Ising model on the honeycomb lattice, with J₁, J₂, J₃, J₄ and J₆

The infinite honeycomb lattice consists of the integer points (x, y) with x − y not divisible by 3, with metric R² = x² + xy + y². Each site has a spin σ = ±1, and H = Σ J σᵢσⱼ, counting each pair once, with couplings labelled by symmetry class.

class | R² | example | pairs per site
1 | 1 | (1,0) to (0,1) | 3/2
2 | 3 | (2,0) to (0,1) | 3
3 | 4 | (−1,0) to (1,0) | 3/2
4 | 7 | (−2,0) to (0,1) | 3
6 | 12 | (−2,0) to (0,2) | 3

Bound the ground-state energy per site, E₀, for (J₁, J₂, J₃, J₄, J₆) = (−4, −1, −2, 1, 1), (5, 1, −1, 1, 1), (3, 1, 1, −1, 1) and (−10, −1, 4, 3, 2).

With spatial averages C = ⟨σᵢσⱼ⟩, the energy per site is E = (3/2)J₁C₁ + 3J₂C₂ + (3/2)J₃C₃ + 3J₄C₄ + 3J₆C₆. An inequality that holds in every state of a small cluster can be averaged over all the cluster's symmetry images. That makes it a linear constraint on these moments in any configuration, periodic or not. Below, a, b, c, … are the values on a cluster's sites, in order, and brackets give the classes of their pairs. Each step adds a constraint that the last optimum violates, and minimizes E again. The steps were picked from a wider search, with the final certificate known.

For (−4, −1, −2, 1, 1), E = −6C₁ − 3C₂ − 3C₃ + 3C₄ + 3C₆. Term by term, E ≥ −18 at the moments (C₁, C₂, C₃, C₄, C₆) = (1, 1, 1, −1, −1).
On the triangle a (0,−1), b (1,0), c (2,0) [bc in class 1; ab in 2; ac in 4], ⟨(a−b+c)²⟩ = 3 − 2C₁ − 2C₂ + 2C₄ ≥ 1, as the sum is odd, so L₁ = 1 − C₁ − C₂ + C₄ ≥ 0. It was −2 at the last optimum; now linear programming gives E ≥ −12 at (1, 1, 1, 1, −1).
On the triangle a (−1,0), b (1,0), c (1,2) [ab, bc in 3; ac in 6], (a−b+c)² ≥ 1 gives L₂ = 1 − 2C₃ + C₆ ≥ 0. It was −2; now E ≥ −9 at (1, 1, 0, 1, −1).
On (2,−2), (−2,0), (0,2) [all pairs in class 6], (a+b+c)² ≥ 1 gives L₃ = 1 + 3C₆ ≥ 0. It was −2; now E ≥ −8 at (1, 1, 1/3, 1, −1/3).
On (0,−2), (1,0), (2,0) [bc in 1; ab in 4; ac in 6], (a−b+c)² ≥ 1 gives L₄ = 1 − C₁ − C₄ + C₆ ≥ 0. It was −4/3, but (1, −1/3, 1/3, −1/3, −1/3) still reaches −8.
On (1,0), (2,0), (0,1) [ab, ac in 1; bc in 2], (b+c−a)² ≥ 1 gives L₅ = 1 − 2C₁ + C₂ ≥ 0. It was −4/3; now E ≥ −7 at (2/3, 1/3, 1/3, 0, −1/3).
The certificate is E + 7 = (15/4)L₁ + (3/2)L₂ + (1/4)L₃ + (3/4)L₄ + (3/4)L₅, in which no term is negative. From above, a search of periodic cells suggests σ = −1 only where x + y ≡ 0, 1, 2, 3 mod 8 (16-site cell). Per cell 4 of 24, 16 of 48, 8 of 24, 24 of 48 and 32 of 48 pairs are antiparallel, which matches the optimum, so E₀ = −7.
Relative to the ordering energy (a uniformly random configuration’s energy minus this one’s), 7, the gap went 157%, 71%, 29%, 14%, 14%, 0, and dropping one constraint reopens it to 100% (L₁), 29% (L₂), 7.1% (L₃), 14% (L₄) or 14% (L₅). For general couplings the multipliers are (6J₄ − 3J₁ − 12J₂)/8 on L₁, −3J₃/4 on L₂, (J₁ + 4J₂ + 2J₃ + 6J₄ + 8J₆)/8 on L₃, (−3J₁ − 12J₂ − 18J₄)/8 on L₄ and (12J₂ + 6J₄ − 3J₁)/8 on L₅. Varying J₂ alone, the proof holds for −3/2 ≤ J₂ ≤ −1/2. Below −3/2 the structure is beaten by σ = +1 everywhere, with moments (1, 1, 1, 1, 1).

For (5, 1, −1, 1, 1), E = (15/2)C₁ + 3C₂ − (3/2)C₃ + 3C₄ + 3C₆. With L₁ to L₅, E ≥ −15 at (−1, −1, 1/3, −1, −1/3).
On the sites of L₄, (a+b+c)² ≥ 1 gives L₆ = 1 + C₁ + C₄ + C₆ ≥ 0. It was −4/3; now E ≥ −12 at (−1, −1, 1, −1, 1).
On the sites of L₅, (a+b+c)² ≥ 1 gives L₇ = 1 + 2C₁ + C₂ ≥ 0. It was −2; now E ≥ −27/4 at (0, −1, 1/2, −1, 0).
On (1,−1), (−2,0), (0,2) [ab, ac in 4; bc in 6], (a+b+c)² ≥ 1 gives L₈ = 1 + 2C₄ + C₆ ≥ 0. It was −1; now E ≥ −6 at (−1, 1, 1, −1, 1).
On (−1,0), (1,0), (0,1) [bc in 1; ac in 2; ab in 3], (b+c−a)² ≥ 1 gives L₉ = 1 + C₁ − C₂ − C₃ ≥ 0. It was −2, but (−1/2, 0, 1/2, −1/2, 0) still reaches −6.
On a (0,−1), b (1,−1), c (1,0), d (2,0), e (2,1) [ab, bc, cd, de in 1; ac, bd, ce in 2; ad, be in 4; ae in 6], ⟨(a+b+c+d+e)²⟩ = 5 + 8C₁ + 6C₂ + 4C₄ + 2C₆ ≥ 1, so L₁₀ = 2 + 4C₁ + 3C₂ + 2C₄ + C₆ ≥ 0. It was −1; now E ≥ −5 at (−2/3, 1/3, 0, 0, −1/3).
The certificate is E + 5 = (1/2)L₃ + (3/2)L₉ + (3/2)L₁₀. Take σ = −1 only where x − y ≡ 1, 4, 8, 11 mod 12 (8-site cell). Per cell 10 of 12, 8 of 24, 6 of 12, 12 of 24 and 16 of 24 pairs are antiparallel, which matches the optimum, so E₀ = −5.
Relative to the ordering energy, 5, the gap went 200%, 140%, 35%, 20%, 20%, 0, and dropping one constraint reopens it to 8.0% (L₃), 20% (L₉) or 20% (L₁₀). The simpler choice of σ = −1 only where x − y ≡ 1 mod 3 (2-site cell) has moments (−1, 1, −1, −1, 1), so the certificate's nonzero term is L₃ = 4, and it lies (1/2)·4 = 2 above the lower bound.

For (3, 1, 1, −1, 1), E = (9/2)C₁ + 3C₂ + (3/2)C₃ − 3C₄ + 3C₆. With L₁ to L₁₀, E ≥ −8 at (−1/3, −1/3, −1, 1, −1/3).
On the sites of L₈, (b+c−a)² ≥ 1 gives L₁₁ = 1 − 2C₄ + C₆ ≥ 0. It was −4/3; now E ≥ −6 at (−1/3, −1/3, −1, 1/3, −1/3).
On the sites of L₂, (a+b+c)² ≥ 1 gives L₁₂ = 1 + 2C₃ + C₆ ≥ 0. It was −4/3; now E ≥ −21/4 at (0, −1, −1/2, 1/2, 0).
On (1,0), (3,1), (0,2) [ac in 2; ab, bc in 4], (a−b+c)² ≥ 1 gives L₁₃ = 1 + C₂ − 2C₄ ≥ 0. It was −1; now E ≥ −5 at (−1/3, −1/3, −1/3, 1/3, −1/3).
On a (1,0), b (2,0), c (0,1), d (2,1), e (0,2) [ab, ac, bd, ce in 1; ad, ae, bc, de in 2; be, cd in 3], ⟨(a+b+c+d+e)²⟩ = 5 + 8C₁ + 8C₂ + 4C₃ ≥ 1, so L₁₄ = 1 + 2C₁ + 2C₂ + C₃ ≥ 0. It was −2/3; now E ≥ −9/2 at (−2/3, 1/3, −1/3, 1/3, −1/3).
On the sites of L₁, (b+c−a)² ≥ 1 gives L₁₅ = 1 + C₁ − C₂ − C₄ ≥ 0. It was −1/3; now E ≥ −13/3 at (−5/9, 1/9, −1/9, 1/3, −1/3).
The certificate is E + 13/3 = (7/12)L₃ + (1/2)L₇ + (5/4)L₁₁ + (3/2)L₁₄ + (1/2)L₁₅. Take σ = −1 only at (0,−1), (2,0), (−1,1), (0,1), (1,2), (1,3), with periods (3,−3), (3,3) (12-site cell). Per cell 14 of 18, 16 of 36, 10 of 18, 12 of 36 and 24 of 36 pairs are antiparallel, which matches the optimum, so E₀ = −13/3.
Relative to the ordering energy, 13/3, the gap went 85%, 38%, 21%, 15%, 3.8%, 0, and dropping one constraint reopens it to 11% (L₃), 2.2% (L₇), 9.6% (L₁₁), 15% (L₁₄) or 3.8% (L₁₅). As C₄ = 1/3 + (1/6)L₃ − (1/2)L₁₁, any configuration within ε of E₀ has 1/3 − (2/5)ε ≤ C₄ ≤ 1/3 + (2/7)ε.

For (−10, −1, 4, 3, 2), E = −15C₁ − 3C₂ + 6C₃ + 9C₄ + 6C₆. With L₁ to L₁₅, E ≥ −47/3 at (5/9, 1/9, −1/3, −1/3, −1/3).
On a (1,−1), b (1,0), c (2,0), d (−1,1), e (0,2) [ab, bc in 1; ac, bd, be, de in 2; ad, ce in 3; ae, cd in 4], ⟨(a−b+c+d+e)²⟩ = 5 − 4C₁ + 4C₃ + 4C₄ ≥ 1, so L₁₆ = 1 − C₁ + C₃ + C₄ ≥ 0. It was −2/9; now E ≥ −15 at (2/3, 1/3, −1/3, 0, −1/3).
On the sites of L₉, (a+b−c)² ≥ 1 gives L₁₇ = 1 − C₁ − C₂ + C₃ ≥ 0. It was −1/3; now E ≥ −73/5 at (3/5, 1/5, −1/5, −1/5, −1/3).
On a (1,0), b (0,1), c (2,1), d (3,1), e (0,2) [ab, be, cd in 1; ac, ae, ce in 2; bc in 3; ad, de in 4; bd in a further class 5, with R² = 9], ⟨(a−b−c+d+e)²⟩ = 5 − 6C₁ − 2C₂ + 2C₃ + 4C₄ − 2C₅ ≥ 1, so 2 − 3C₁ − C₂ + C₃ + 2C₄ − C₅ ≥ 0. On a (2,−2), b (−1,0), c (1,0), d (2,0), e (0,2) [cd in 1; ac, ce in 2; ad, bc, de in 3; ab, be in 4; bd in 5; ae in 6], ⟨(a+b−c+d+e)²⟩ = 5 − 2C₁ − 4C₂ + 2C₃ + 4C₄ + 2C₆ + 2C₅ ≥ 1, so 2 − C₁ − 2C₂ + C₃ + 2C₄ + C₆ + C₅ ≥ 0. Adding these two cancels C₅ and leaves L₁₈ = 4 − 4C₁ − 3C₂ + 2C₃ + 4C₄ + C₆ ≥ 0. It was −8/15; now E ≥ −41/3 at (5/9, 1/9, −1/3, −1/9, −1/3).
On a (0,−1), b (1,−1), c (−2,0), d (−1,0), e (2,0), f (0,1), g (−2,2), k (0,2), add these lines, whose means follow the arrows:
  −cd − 2(ab + ad) − 4fk → −9C₁
  2bd + be − (ef + fg) − 3(bf + df) → −5C₂
  2(af + ek + gk) + cg → 7C₃
  4bk + 3dk + bc → 8C₄
  ck + eg → 2C₆
  bg + de − 2ak → 0, in class 5
Over 2⁸ states the least sum is −9, so L₁₉ = 9 − 9C₁ − 5C₂ + 7C₃ + 8C₄ + 2C₆ ≥ 0. It was −4/9; now E ≥ −27/2 at (1/2, 0, −1/6, −1/3, −1/3).
The certificate is E + 27/2 = (21/16)L₃ + (45/16)L₅ + (3/4)L₁₆ + (21/16)L₁₈ + (3/8)L₁₉. Take σ = −1 only where 4x − y ≡ 1, 2, 4, 5, 7, 8, 10, 11 mod 24 (16-site cell). Per cell 6 of 24, 24 of 48, 14 of 24, 32 of 48 and 32 of 48 pairs are antiparallel, which matches the optimum, so E₀ = −27/2.
Relative to the ordering energy, 27/2, the gap went 16%, 11%, 8.1%, 1.2%, 0, and dropping one constraint reopens it to 8.5% (L₃), 26% (L₅), 1.9% (L₁₈) or 1.2% (L₁₉). Dropping just L₁₆ costs nothing. The simpler choice of σ = −1 only where x + y ≡ 0, 1, 2 mod 6 (12-site cell) has moments (5/9, 1/9, 1/9, −1/3, −1/3), so the certificate's nonzero terms are L₁₆ = 2/9 and L₁₉ = 8/9, and it lies (3/4)·(2/9) + (3/8)·(8/9) = 1/2 above the lower bound.

The searches whose results were kept took 0.8 s.